Anticommuting sets for the Ising model in a tilted field on an infinite decorated chain of three sites per cell

Each site has a spin ½ with Pauli matrices X, Y, Z, and a string is a product of these. H is the sum of h over all shifts of the site numbers by multiples of 3. Enclose the ground-state energy per cell, e₀, for
  (a) h = 3Z₁Z₂ + 2Z₁Z₄ + 2Z₂Z₃ − 4X₁ − 4X₂ − 4X₃ − Z₁ − 2Z₂ − 2Z₃
  (b) h = Z₁Z₂ + Z₁Z₄ + Z₂Z₃ − 4X₁ − 4X₂ − 5X₃ − 2Z₁ − Z₂ − Z₃
  (c) h = Z₁Z₂ + Z₁Z₄ + 2Z₂Z₃ − 5X₁ − 3X₂ − 5X₃ − Z₁ − 2Z₂ − 2Z₃

Bounds are rounded outwards (lower ones down, upper ones up). Percentages come from the rounded numbers as printed.

(a) Giving each term its own lowest eigenvalue, e₀ ≥ −24. After averaging the state over shifts, a string and its shifts have the same mean. These terms anticommute:
  Z₁Z₂ with X₁, X₂
  Z₁Z₄ with X₁, X₄
  Z₂Z₃ with X₂, X₃
  X₁ with Z₁
  X₂ with Z₂
  X₃ with Z₃
A sum Σ aP of mutually anticommuting strings squares to Σ a², so it is at least −√(Σ a²). Splitting the terms into such groups,
  −4X₁ + 3Z₁Z₂ ≥ −√(16 + 9) = −5
  −4X₂ − 2Z₂ ≥ −√(16 + 4) = −2√5
  −4X₃ − 2Z₃ ≥ −√(16 + 4) = −2√5
  −Z₁ + 2Z₂Z₃ + 2Z₁Z₄ ≥ −5 (term by term)
and e₀ ≥ −10 − 4√5 ≥ −18.9443.

Putting a = ⟨P⟩ gives Σ⟨P⟩² ≤ 1 on any such set. These inequalities can be added with weights, even where the sets overlap. The weighted sets
  1 × {X₁, Z₁}
  2 × {X₂, Z₂}
  1 × {Z₁Z₂, X₁}
  2 × {Z₁Z₂, X₂}
  2 × {X₃, Z₃}
  2 × {Z₂Z₃, X₃}
  2 × {Z₁Z₄, X₁}
add up to 3⟨Z₁Z₂⟩² + 2⟨Z₁Z₄⟩² + 2⟨Z₂Z₃⟩² + 4⟨X₁⟩² + 4⟨X₂⟩² + 4⟨X₃⟩² + ⟨Z₁⟩² + 2⟨Z₂⟩² + 2⟨Z₃⟩² ≤ 12. By Cauchy–Schwarz, with each squared coupling divided by its coefficient in that sum,
  ⟨h⟩² ≤ 12·(9/3 + 4/2 + 4/2 + 16/4 + 16/4 + 16/4 + 1 + 4/2 + 4/2) = 288,
so e₀ ≥ −12√2 ≥ −16.9706.

For an upper bound, take the state (unnormalized, with Z = 1 on ↑), repeated every three sites:
  5|↑↑↑⟩ + 4|↑↑↓⟩ + 6|↑↓↑⟩ + 3|↑↓↓⟩ + 6|↓↑↑⟩ + 5|↓↑↓⟩ + 4|↓↓↑⟩ + 2|↓↓↓⟩ on sites 1, 2 and 3, with ⟨X₁⟩ = 160/167, ⟨Z₁⟩ = 5/167, ⟨X₂⟩ = ⟨X₃⟩ = 152/167, ⟨Z₂⟩ = 37/167, ⟨Z₃⟩ = 59/167, ⟨Z₁Z₂⟩ = −45/167, ⟨Z₂Z₃⟩ = −19/167
A term's mean is the product of its parts' means in the blocks. This gives ⟨h⟩ = 3·(−45/167) + 2·(5/167)·(5/167) + 2·(−19/167) − 4·(160/167) − 4·(152/167) − 4·(152/167) − 5/167 − 2·(37/167) − 2·(59/167) ≤ −13.3275.

Hence −16.9706 ≤ e₀ ≤ −13.3275, a gap of 27% of the trial energy's depth below the spectrum's mean (at 0). A ring of 12 sites gives −13.667 (uncertified).

(b) Term by term, e₀ ≥ −20. Grouping the terms,
  −4X₁ − 2Z₁ ≥ −√(16 + 4) = −2√5
  −4X₂ − Z₂ ≥ −√(16 + 1) = −√17
  −5X₃ − Z₃ ≥ −√(25 + 1) = −√26
  Z₁Z₂ + Z₂Z₃ + Z₁Z₄ ≥ −3 (term by term)
and e₀ ≥ −3 − 2√5 − √17 − √26 ≥ −16.6943.

The weighted sets
  6 × {X₁, Z₁}
  4 × {X₂, Z₂}
  4 × {Z₁Z₂, X₂}
  5 × {X₃, Z₃}
  5 × {Z₂Z₃, X₃}
  3 × {Z₁Z₄, X₁}
add up to 4⟨Z₁Z₂⟩² + 3⟨Z₁Z₄⟩² + 5⟨Z₂Z₃⟩² + 9⟨X₁⟩² + 8⟨X₂⟩² + 10⟨X₃⟩² + 6⟨Z₁⟩² + 4⟨Z₂⟩² + 5⟨Z₃⟩² ≤ 27. By Cauchy–Schwarz,
  ⟨h⟩² ≤ 27·(1/4 + 1/3 + 1/5 + 16/9 + 16/8 + 25/10 + 4/6 + 1/4 + 1/5) = 1104/5,
so e₀ ≥ −14.8594.

For an upper bound, take these blocks side by side, repeated every three sites:
  5|↑↑⟩ + 5|↑↓⟩ + 4|↓↑⟩ + 3|↓↓⟩ on sites 1 and 2, with ⟨X₁⟩ = 14/15, ⟨Z₁⟩ = 1/3, ⟨X₂⟩ = 74/75, ⟨Z₂⟩ = 7/75, ⟨Z₁Z₂⟩ = −7/75
  5|↑⟩ + 4|↓⟩ on site 3, with ⟨X₃⟩ = 40/41, ⟨Z₃⟩ = 9/41
This gives ⟨h⟩ = −7/75 + (1/3)·(1/3) + (7/75)·(9/41) − 4·(14/15) − 4·(74/75) − 5·(40/41) − 2·(1/3) − 7/75 − 9/41 ≤ −13.4992.

Hence −14.8594 ≤ e₀ ≤ −13.4992, a gap of 10% of the trial energy's depth below the spectrum's mean (at 0). A ring of 12 sites gives −13.615.

(c) Term by term, e₀ ≥ −22. Grouping the terms,
  −5X₁ − Z₁ ≥ −√(25 + 1) = −√26
  −3X₂ − 2Z₂ ≥ −√(9 + 4) = −√13
  −5X₃ − 2Z₃ ≥ −√(25 + 4) = −√29
  Z₁Z₂ + 2Z₂Z₃ + Z₁Z₄ ≥ −4 (term by term)
and e₀ ≥ −4 − √13 − √26 − √29 ≥ −18.0898.

The weighted sets
  3 × {X₁, Z₁}
  5 × {X₂, Z₂}
  3 × {Z₁Z₂, X₁}
  5 × {X₃, Z₃}
  1 × {Z₂Z₃, X₂}
  4 × {Z₂Z₃, X₃}
  3 × {Z₁Z₄, X₁}
add up to 3⟨Z₁Z₂⟩² + 3⟨Z₁Z₄⟩² + 5⟨Z₂Z₃⟩² + 9⟨X₁⟩² + 6⟨X₂⟩² + 9⟨X₃⟩² + 3⟨Z₁⟩² + 5⟨Z₂⟩² + 5⟨Z₃⟩² ≤ 24. By Cauchy–Schwarz,
  ⟨h⟩² ≤ 24·(1/3 + 1/3 + 4/5 + 25/9 + 9/6 + 25/9 + 1/3 + 4/5 + 4/5) = 3764/15,
so e₀ ≥ −15.8409.

For an upper bound, take the state, repeated every three sites:
  6|↑↑↑⟩ + 5|↑↑↓⟩ + 5|↑↓↑⟩ + 3|↑↓↓⟩ + 6|↓↑↑⟩ + 5|↓↑↓⟩ + 4|↓↓↑⟩ + 2|↓↓↓⟩ on sites 1, 2 and 3, with ⟨X₁⟩ = 87/88, ⟨Z₁⟩ = 7/88, ⟨X₂⟩ = 79/88, ⟨Z₂⟩ = 17/44, ⟨X₃⟩ = 83/88, ⟨Z₃⟩ = 25/88, ⟨Z₁Z₂⟩ = −7/88, ⟨Z₂Z₃⟩ = −3/88
This gives ⟨h⟩ = −7/88 + (7/88)·(7/88) + 2·(−3/88) − 5·(87/88) − 3·(79/88) − 5·(83/88) − 7/88 − 2·(17/44) − 2·(25/88) ≤ −13.9141.

Hence −15.8409 ≤ e₀ ≤ −13.9141, a gap of 14% of the trial energy's depth below the spectrum's mean (at 0). A ring of 12 sites gives −13.998.